Density-matrix bounds for H₃NO and HOOH at infinite separation

A is ammonia oxide (H₃NO). The model geometry is C3v, with these bond lengths in Å: N–O 1.31; each N–H 1.05. Angle: H1–N–H2 103°. H_A is its Coulomb Hamiltonian in the natural orbitals of a ¹A′ CASSCF(6,6)/cc-pVDZ solution (Cs labels), with 6 inner orbitals (5 a′, 1 a″) kept full. It is counted from the determinant with occupations |222000⟩, at −130.9455 hartree.
1 (a′): σ(N–H); H 1s 37%, N 2s 32%, N 2p 29%
2 (a′): σ(N–H1); N 2p 60%, H1 1s 26%
3 (a″): σ(N–H2, N–H3); N 2p 60%, H2/H3 1s 39%
4 (a′): σ*(N–H1); H1 1s 38%, N 2p 33%
5 (a″): σ*(N–H2, N–H3); H2/H3 1s 57%, N 2p 33%
6 (a′): σ*(N–H); H 1s 55%, N 2s 24%

B is hydrogen peroxide (HOOH). The model geometry is C2, with these bond lengths in Å: O1–O2 1.42; O1–H1, O2–H2 0.97. Angle: H1–O1–O2 101°. Dihedral: H1–O1–O2–H2 −117°. H_B is its Coulomb Hamiltonian in the natural orbitals of a ¹A CASSCF(2,2)/cc-pVDZ solution (C2 labels), with 8 inner orbitals (4 a, 4 b) kept full. It is counted from the determinant with occupations |20⟩, at −150.7842 hartree.
7 (a): σ(O1–O2); O 2p 98%
8 (b): σ*(O1–O2); O 2p 87%, O 2s 11%

E is the lowest energy, in millihartree (mEh), of H = H_A + H_B with 8 electrons, in any spin and shared in any way between these fixed orbitals. This finite model is defined by its integrals in double precision, and its lower bounds say nothing about the continuum. Does a lower bound for the whole equal the sum of those for the parts?

Energy bounds are rounded outwards (lower ones down, upper ones up). The gaps and percentages that follow come from the printed numbers.

⟨H⟩ is linear in the one- and two-electron density matrices (the moments), so its minimum under conditions that every state obeys is a lower bound, here certified in interval arithmetic. The minimizing moments are called the optimum. With annihilators a, occupations n = a†a and their total N, ⟨Y†Y⟩ ≥ 0 for any linear combination Y of monomials aa (D), a†a† (Q) or a†a (G). For aaa (T1) or a†aa (T2), the three-electron terms cancel in ⟨Y†Y + YY†⟩ ≥ 0. T2′ is ⟨Y†Y + CC†⟩ ≥ 0, where C is of type a†aa and Y adds single annihilators to it.

With 6 electrons, A's lowest singlet has the leading weights |222000⟩ 0.966, |112101⟩ 0.0057, |121011⟩ 0.0057, |202200⟩ 0.0053. With 2 electrons, B's lowest singlet has the leading weights |20⟩ 0.969, |02⟩ 0.031. H conserves N_A, the number of electrons on A, so each part can be bounded alone at each charge, by DQG from below and full CI from above.
N_A | charges | spins of the trial states | E_A in | E_B in | sum in
4 | H₃NO²⁺ + HOOH²⁻ | 1, 0 | [1701.2, 1709.6] | [1565.9, 1566.0] | [3267.1, 3275.6]
5 | H₃NO⁺ + HOOH⁻ | 1/2, 1/2 | [581.7, 600.9] | [398.4, 398.5] | [980.1, 999.4]
6 | H₃NO + HOOH | 0, 0 | [−81.986, −77.745] | [−42.223, −42.222] | [−124.209, −119.967]
7 | H₃NO⁻ + HOOH⁺ | 1/2, 1/2 | [530.5, 553.3] | [678.1, 678.2] | [1208.6, 1231.5]
8 | H₃NO²⁻ + HOOH²⁺ | 1, 0 | [1576.0, 1592.1] | [2010.0, 2010.1] | [3586.0, 3602.2]
So −124.209 ≤ E ≤ −119.967, and this model's lowest split is H₃NO + HOOH. T1 and T2′ on each part raise the lower bound to −120.125. The trial energy of H₃NO⁺ + HOOH⁻ is 1119.367 mEh higher. This transfer energy is not the real species', since the orbitals were optimized for H₃NO + HOOH, and favour those charges. The correlation energy, −E, is thus 119.967 mEh.

Now bound all 8 orbitals together, with spin-averaged moments and only ⟨X(N − 8)⟩ = 0 for X = 1 or a†a. The integer cuts are ⟨(N_A − j)(N_A − j − 1)⟩ ≥ 0 for whole j, which hold since no integer lies between j and j + 1. Gaps are to the numerically exact trial energy, −119.967. The last four columns are rounded, uncertified moments of each optimum.
conditions | E ≥ | gap over correlation energy | seconds | ⟨N_A⟩ | its variance | ⟨H_A⟩ | ⟨H_B⟩
DQ | −895 | 646% | 0.06 | 6.000 | −2.000 | −821.4 | −73.3
DQ, and variance ≥ 0 | −402 | 235% | 0.07 | 6.000 | 0.000 | −362.5 | −39.5
DQG | −124.22 | 3.5% | 0.1 | 6.000 | 0.000 | −82.0 | −42.2
DQG+T1 | −121.008 | 0.87% | 0.3 | 6.000 | 0.000 | −78.8 | −42.2
DQG, plus T1 and T2′ on each part | −120.164 | 0.16% | 0.9 | 6.000 | 0.000 | −77.9 | −42.2
DQG+T1+T2′ | −120.125 | 0.13% | 1.5 | 6.000 | 0.000 | −77.9 | −42.2
DQG and integer cuts | −124.22 | 3.5% | 0.2 | 6.000 | 0.000 | −82.0 | −42.2
DQG+T1+T2′ and integer cuts | −120.125 | 0.13% | 1.6 | 6.000 | 0.000 | −77.9 | −42.2

DQ allows a negative variance, which G forbids with Y = N_A − 6.000. Variance ≥ 0 alone brings 64% of G's gain. DQG on the whole agrees with DQG on the parts to about the last printed digit. Its occupations are 1.98, 1.97, 1.97, 0.03, 0.03, 0.02, 1.94, 0.06, against 1.98, 1.97, 1.97, 0.02, 0.02, 0.02, 1.94, 0.06 in Ψ, the product of the two trial states, each averaged over its spin.

The DQ optimum violates G within one part, for example on orbitals 1 [A: σ(N–H)], 2 [A: σ(N–H1)] and 6 [A: σ*(N–H)]. Take Y₁ = a†₂↑a₁↑ and Y₂ = a†₂↑a₆↑.
rounded mean of | Ψ | DQ
Y₁†Y₁ = n₁↑(1−n₂↑) = n₁↑ − n₁↑n₂↑ | 0.012 | 0.070
Y₂†Y₂ = (1−n₂↑)n₆↑ = n₆↑ − n₂↑n₆↑ | 0.002 | 0.067
Y₁†Y₂ = (1 − n₂↑)a†₁↑a₆↑ | 0.000 | 0.193
In the last column the cross term's size exceeds the Cauchy–Schwarz limit √(0.070×0.067) = 0.068. For Y = Y₁ − Y₂, ⟨Y†Y⟩ = 0.070 + 0.067 − 2×0.193 = −0.249, against 0.014 in Ψ. Adding this 2×2 block gives E ≥ −892, closing 0.4% of the gap.

The DQG optimum violates T1 within one part, for example on orbitals 2 [A: σ(N–H1)], 4 [A: σ*(N–H1)] and 6 [A: σ*(N–H)]. Take Y₁ = a₆↓a₆↑a₂↑ and Y₂ = a₄↓a₄↑a₂↑ (braces are anticommutators).
rounded mean of | Ψ | DQG
{Y₁†, Y₁} = n₂↑n₆↑n₆↓ + (1−n₂↑)(1−n₆↑)(1−n₆↓) = 1 − n₂↑ − n₆↑ − n₆↓ + n₂↑n₆↑ + n₂↑n₆↓ + n₆↑n₆↓ | 0.0116 | 0.0104
{Y₂†, Y₂} = n₂↑n₄↑n₄↓ + (1−n₂↑)(1−n₄↑)(1−n₄↓) | 0.0018 | −0.0001
{Y₁†, Y₂} = [n₂↑ + (1−n₂↑)]a†₆↑a†₆↓a₄↓a₄↑ = a†₆↑a†₆↓a₄↓a₄↑ | 0.0033 | 0.0036
The last column's −0.0001 for Y₂ is already impossible, and the cross term makes it worse. For Y = Y₁ − 2Y₂, ⟨Y†Y + YY†⟩ = 0.0104 − 4×0.0001 − 4×0.0036 = −0.0044, against 0.0056 in Ψ. Adding this 2×2 block gives E ≥ −124.18, closing 0.9% of the gap.

The DQG optimum violates T2 across the two parts, for example on orbitals 2 [A: σ(N–H1)], 7 [B: σ(O1–O2)] and 8 [B: σ*(O1–O2)]. Take Y₁ = a†₇↓a₈↓a₈↑, Y₂ = n₂↑a₇↑, Y₃ = n₇↓a₇↑ and Y₄ = n₈↑a₇↑, with {Y₁†, Y₂} = 0.
rounded mean of | Ψ | DQG
{Y₁†, Y₁} = (1−n₇↓)n₈↑n₈↓ + n₇↓(1−n₈↑)(1−n₈↓) = n₇↓ − n₇↓n₈↑ − n₇↓n₈↓ + n₈↑n₈↓ | 1.0000 | 1.0000
{Y₂†, Y₂} = n₂↑n₇↑ + n₂↑(1−n₇↑) | 0.9873 | 0.9865
{Y₃†, Y₃} = n₇↑n₇↓ + (1−n₇↑)n₇↓ | 0.9690 | 0.9690
{Y₄†, Y₄} = n₇↑n₈↑ + (1−n₇↑)n₈↑ | 0.0310 | 0.0310
{Y₁†, Y₃} = a†₈↑a†₈↓a₇↓a†₇↓a₇↓a₇↑ = a†₈↑a†₈↓a₇↓a₇↑ | −0.1734 | −0.1734
{Y₁†, Y₄} = a†₈↑a₈↑a₇↑a†₈↑a†₈↓a₇↓ = −a†₈↑a†₈↓a₇↓a₇↑ | 0.1734 | 0.1734
{Y₂†, Y₃} = n₂↑n₇↑n₇↓ + n₂↑(1−n₇↑)n₇↓ = n₂↑n₇↓ | 0.9566 | 0.9615
{Y₂†, Y₄} = n₂↑n₇↑n₈↑ + n₂↑(1−n₇↑)n₈↑ = n₂↑n₈↑ | 0.0306 | 0.0250
{Y₃†, Y₄} = n₇↑n₇↓n₈↑ + (1−n₇↑)n₇↓n₈↑ = n₇↓n₈↑ | 0.0000 | 0.0000
For Y = 3Y₁ − 7Y₂ + 7Y₃ − 11Y₄, the last column gives ⟨Y†Y + YY†⟩ = 9×1.0000 + 49×0.9865 + 49×0.9690 + 121×0.0310 − 42×0.1734 − 66×0.1734 − 98×0.9615 + 154×0.0250 − 154×0.0000 = −0.5337, against 0.8481 in Ψ. Adding this 4×4 block gains next to nothing.

The DQG optimum violates T1 across the two parts, for example on orbitals 6 [A: σ*(N–H)], 7 [B: σ(O1–O2)] and 8 [B: σ*(O1–O2)]. For Y = a₈↑a₇↑a₆↑, {Y†, Y} = n₆↑n₇↑n₈↑ + (1−n₆↑)(1−n₇↑)(1−n₈↑) = 1 − n₆↑ − n₇↑ − n₈↑ + n₆↑n₇↑ + n₆↑n₈↑ + n₇↑n₈↑ has the rounded mean 0.00000 in Ψ, but −0.00004 in that optimum. Adding this inequality gains next to nothing.